Stark shift of 5-aminothiazole at 20 kV/cm

Treat 5-aminothiazole (SMILES Nc1cncs1) as a rigid rotor with principal axes a, b and c, ignoring nuclear spin and any torsion or inversion (whose tunnelling can average away a component of a real dipole). Its calculated dipole (B3LYP/def2-SVPD) is 2.56 D along the a axis, 0.85 D along the b axis and 0.95 D along the c axis. With no angular momentum about the field, a state is a function of the field's direction n = (x, y, z) in the frame (a, b, c). In GHz, with its rounded rotational constants, a coupling of 0.5034 per D·kV/cm and L = −i n×∇ on the unit sphere,

H = 5.37 L_x² + 3.27 L_y² + 2.04 L_z² − 25.8x − 8.6y − 9.6z.

Bound its lowest eigenvalue E, and how well 20 kV/cm orients the dipole. All claims are about this model, not about experiment.

Bounds, including derived ones and any figure marked "at least", are rounded outwards (lower ones down, upper ones up), and the field term's minimum is rounded down. Gaps and percentages come from the printed bounds.

The field term alone gives E ≥ −28.8403. To use the kinetic energy, take Barta's bound E ≥ min Hψ/ψ with ψ = exp(k·n). The linear part of this local energy is (5.31k_x − 25.8)x + (7.41k_y − 8.6)y + (8.64k_z − 9.6)z, and the rest is −5.37(n×k)_x² − 3.27(n×k)_y² − 2.04(n×k)_z². Cancelling the linear part, with k ≈ (4.86, 1.16, 1.11), proves E ≥ −88.9, worse than before. The better choice k = (1.68, 0.48, 0.51) has

Hψ/ψ ≈ −16.879x − 5.043y − 5.194z − 1.321x² + 3.29xy + 5.603xz − 7.154y² + 2.629yz − 10.466z².

Add 11.45(x² + y² + z² − 1), which is zero, and complete the squares:

10.13(x + 0.1624y + 0.2766z − 0.8332)² + 4.028(y + 0.2134z − 0.2857)² + 0.02515(z − 0.6709)² − 18.822.

Done in exact fractions, this gives E ≥ −18.83.

From above, k = (2.07, 0.6, 0.6) has |⟨n⟩| = coth 2|k| − 1/(2|k|) = 0.7767625, with |k| = 2.237163, and energy (0.7767625/2.237163)(2.655·2.07² + 3.705·0.6² + 4.32·0.6² − 25.8·2.07 − 8.6·0.6 − 9.6·0.6). Hence E ≤ −17.381.

For a convergent ladder, keep the spherical harmonics up to J, and within the rest replace the field term by its minimum, about −28.8403. That lowers H and leaves only shell J + 1 coupled; higher shells lie above 2.04(J + 2)(J + 3) − 28.8403. At J = 0 the coupled levels solve E = −25.8²/[3(−23.53 − E)] − 8.6²/[3(−21.43 − E)] − 9.6²/[3(−20.20 − E)], and the bound is the least of all these.

J | lower | Ritz (upper) | gap/|E| | time
0 | −32 | 0 | 183% | 6 ms
1 | −25 | −13 | 69% | 4 ms
2 | −18.2 | −16.9 | 7.5% | 6 ms
3 | −17.466 | −17.415 | 0.29% | 7 ms
4 | −17.4452 | −17.4438 | 0.0080% | 7 ms
5 | −17.444785 | −17.444763 | 0.00013% | 10 ms
6 | −17.444781 | −17.444780 | 5.7×10⁻⁶% | 10 ms

So the exponentials miss E by 7.9% from below and 0.37% from above, and the ladder passes them at J = 2 and J = 3. Second-order perturbation theory, −(25.8²/5.31 + 8.6²/7.41 + 9.6²/8.64)/3 = −48.7, is too low by at least 31. Harmonic libration about the field, with quanta 11.63 and 14.25, gives half their sum less 28.8403, or −15.9, too high by at least 1.5. Taken alone, the dipole along a gives [−15.489, −15.488], the dipole along b gives [−2.6728, −2.6727] and the dipole along c gives [−2.8876, −2.8875]; their sum is too low by at least 3.6.

E is concave in the field, and its slope against the relative field is −√(25.8² + 8.6² + 9.6²)⟨cos⟩, for the angle between dipole and field. At 19.8 and 20.2 kV/cm it is at least −17.22148 and −17.66842, against at most −17.44478 midway. So (−17.22148 + 17.44478)/0.01 ≤ √(25.8² + 8.6² + 9.6²)⟨cos⟩ ≤ (−17.44478 + 17.66842)/0.01, and for 5-aminothiazole ⟨cos⟩ lies in [0.7742, 0.7755]. The last Ritz state has ⟨n⟩ = (0.719, 0.207, 0.21), uncertified, for a dipole along (0.895, 0.298, 0.333). The next eigenvalue of this H, 5.31 above E without a field, lies in [−3.854748, −3.854742] by the last row's matrices, which is 13.5900 to 13.5901 above it.

Gaps and ratios use the printed bounds unless stated. Intermediate decimals and uncertified values are each rounded from full precision. The comparisons with E use the table's best bounds, which are tighter than the worked exponentials'.